The valence s population of Si in quartet NaSi from energy bounds alone

NaSi has a bond of 2.71 Å, with z pointing from Na to Si. Ĥ is the Coulomb Hamiltonian of 5 electrons (20 more are frozen) in 8 orbitals: 7σ² 8σ¹ 3π² of Hartree–Fock (ROHF) in cc-pVTZ, and the 4 virtual combinations closest to the ANO-RCC-MB space. Its rounded integrals define a finite-basis problem, not the continuum one. Energies are in mEh, with totals counted from E(ROHF) = −450.747 Eh. The spin-averaged Fock levels are 7σ −478 (83% on Si), 8σ −79 (86% on Si), 3π −54 (91% on Si), 9σ 9 (93% on Na), 4π 72 (91% on Na) and 10σ 154 (75% on Na). Percentages are uncertified weights of orbitals on atoms and, below, of vectors in excitations i → a of the ROHF determinant (only the largest are listed).

ψ is the lowest of 144 ⁴A₂ states (in C₂v), and A is the valence s population of Si, the number of electrons in that atomic orbital. Operators are projected on these states. Atomic orbitals are the valence ANO-RCC-MB functions, projected on the active orbitals and Löwdin-orthogonalized. Enclose ⟨A⟩ in ψ from the concavity of the lowest energy of Ĥ + λA, using a sharp floor under the second level and these trial states, found anew at each λ in fixed orbitals: configuration interaction truncated by excitation rank. Bounds are rounded outwards. Widths are taken from the printed bounds; other table entries, intermediate steps and diagnostics use unrounded values.

As exceptions, the worked example's bounds on ⟨A⟩, its δ, each λ* and ratios quoted in the text come from the printed numbers. The Ritz bound U is rounded up, and Temple's L down.

Shell by shell, ROHF gives 2×0.8270 (7σ) + 0.0369 (8σ) ≈ 1.691. A's spectrum lies between A₋ = 0 and A₊ = 2. With ψ as a trial state, the lowest ⁴A₂ level of Ĥ + λ(A − 1.69) obeys E₀(λ) ≤ E₀(0) + λ(⟨A⟩ − 1.69). So ⟨A⟩ is enclosed by a Ritz bound U ≥ E₀(0) and Temple's L = E − σ²/(β − E) ≤ E₀(±λ), where E and σ are a trial state's mean energy and spread. β is the second level (at λ = 0, 83% 8σ → 9σ) rounded down, and is proved by an untimed Cholesky factorization after lifting the lowest state. λ is in mEh.

CISDT (116 functions) has U = −9.2442. At λ = 5, L = −9.31512 − 1.9008²/(84 + 9.31512) ≈ −9.3539, so ⟨A⟩ ≥ 1.69 + (−9.3539 + 9.2442)/5 ≈ 1.668. At λ = −5, L = −9.21240 − 1.8431²/(84 + 9.21240) ≈ −9.2489, so ⟨A⟩ ≤ 1.69 + (−9.2442 + 9.2489)/5 ≈ 1.691.
λ | E | σ | β | L | ⟨A⟩
−20 | −9.3388 | 1.79 | 83 | −9.3734 | ≤ 1.697
−10 | −9.2184 | 1.82 | 83 | −9.2544 | ≤ 1.692
−5 | −9.2124 | 1.84 | 84 | −9.2489 | ≤ 1.691
−2 | −9.2269 | 1.86 | 84 | −9.2640 | ≤ 1.700
−1 | −9.2348 | 1.86 | 84 | −9.2721 | ≤ 1.718
0 | −9.2442 | 1.87 | 84 | −9.2818 | –
1 | −9.2552 | 1.88 | 84 | −9.2930 | ≥ 1.641
2 | −9.2678 | 1.88 | 84 | −9.3058 | ≥ 1.659
5 | −9.3151 | 1.90 | 84 | −9.3539 | ≥ 1.668
10 | −9.4265 | 1.93 | 84 | −9.4666 | ≥ 1.667
20 | −9.7762 | 2.01 | 84 | −9.8195 | ≥ 1.661

Summed over excited states, the uncertified curvature −E₀″(0) is χ = 2×0.104²/132 (80% 3π → 4π) + 2×0.152²/176 (32% 8σ → 10σ) + 2×0.167²/338 (38% 7σ → 9σ) + 2×0.211²/345 (45% 7σ → 10σ) + … ≈ 0.00156. If the uncertainty δ = U − L(0) = 0.0376 and χ stayed constant, ±λ would give a width of 2δ/λ + χλ, which is least, 0.022, at λ* = √(0.0752/0.00156) ≈ 6.9. Of the actual 0.023, rounding aside, about 62% comes from the errors of L, 34% from curvature and the rest from the error of U.

For each trial space, trying round λ in a range set by λ*, the excitation gap and A's spread, and with the width in units of 0.0112, the distance from ROHF's 1.6910 to the uncertified true 1.6798:
trial | dimension | ms each | δ | λ* | best λ tried | lower | upper | width
ROHF | 1 | <0.1 | 58 | 270 | ±100 | 0.6 | A₊ | 120
CIS | 14 | 0.1 | 53 | 260 | 100, −200 | 0.9 | A₊ | 98
CISD | 59 | 0.2 | 3.3 | 65 | 50, −100 | 1.57 | 1.79 | 20
CISDT | 116 | 0.5 | 0.038 | 6.9 | ±5 | 1.668 | 1.691 | 2.1
CISDTQ | 142 | 0.6 | 0.0034 | 2.1 | ±2 | 1.6764 | 1.6830 | 0.59

From CISDT to CISDTQ, δ shrinks 11-fold and the width 3.5-fold. The ROHF value, 1.69095, is first excluded by CISDTQ, and that proves that correlation in this space lowers ⟨A⟩ by 0.0079 to 0.0146. Of the uncertified shift, −0.0112, changes of occupation (chiefly 7σ −0.019, 3π −0.010, 9σ +0.010, 4π +0.017 and 10σ +0.009) supply −0.0144. The other 0.0032 is off-diagonal, A_pq times the density matrix, with its largest terms from 8σ–10σ (2×0.0705×0.0236 ≈ 0.0033), 8σ–9σ (2×0.00700×(−0.0501) ≈ −0.00070) and 7σ–9σ (2×0.0332×0.00940 ≈ 0.00062).

Varying Na–Si, with new orbitals but λ kept near its best value above, CISDTQ gives:
Na–Si | ROHF value | β − U | δ | λ | lower | upper
2.40 Å | 1.64 | 102 | 0.0043 | ±2 | 1.6264 | 1.6340
2.71 Å | 1.691 | 93 | 0.0034 | ±2 | 1.6764 | 1.6830
3.20 Å | 1.788 | 74 | 0.0027 | ±2 | 1.7666 | 1.7721
3.70 Å | 1.878 | 56 | 0.0022 | ±2 | 1.8446 | 1.8488
4.30 Å | 1.945 | 50 | 0.00050 | ±1 | 1.9064 | 1.9081

So ⟨A⟩ rises at each step from 2.40 Å to 4.30 Å.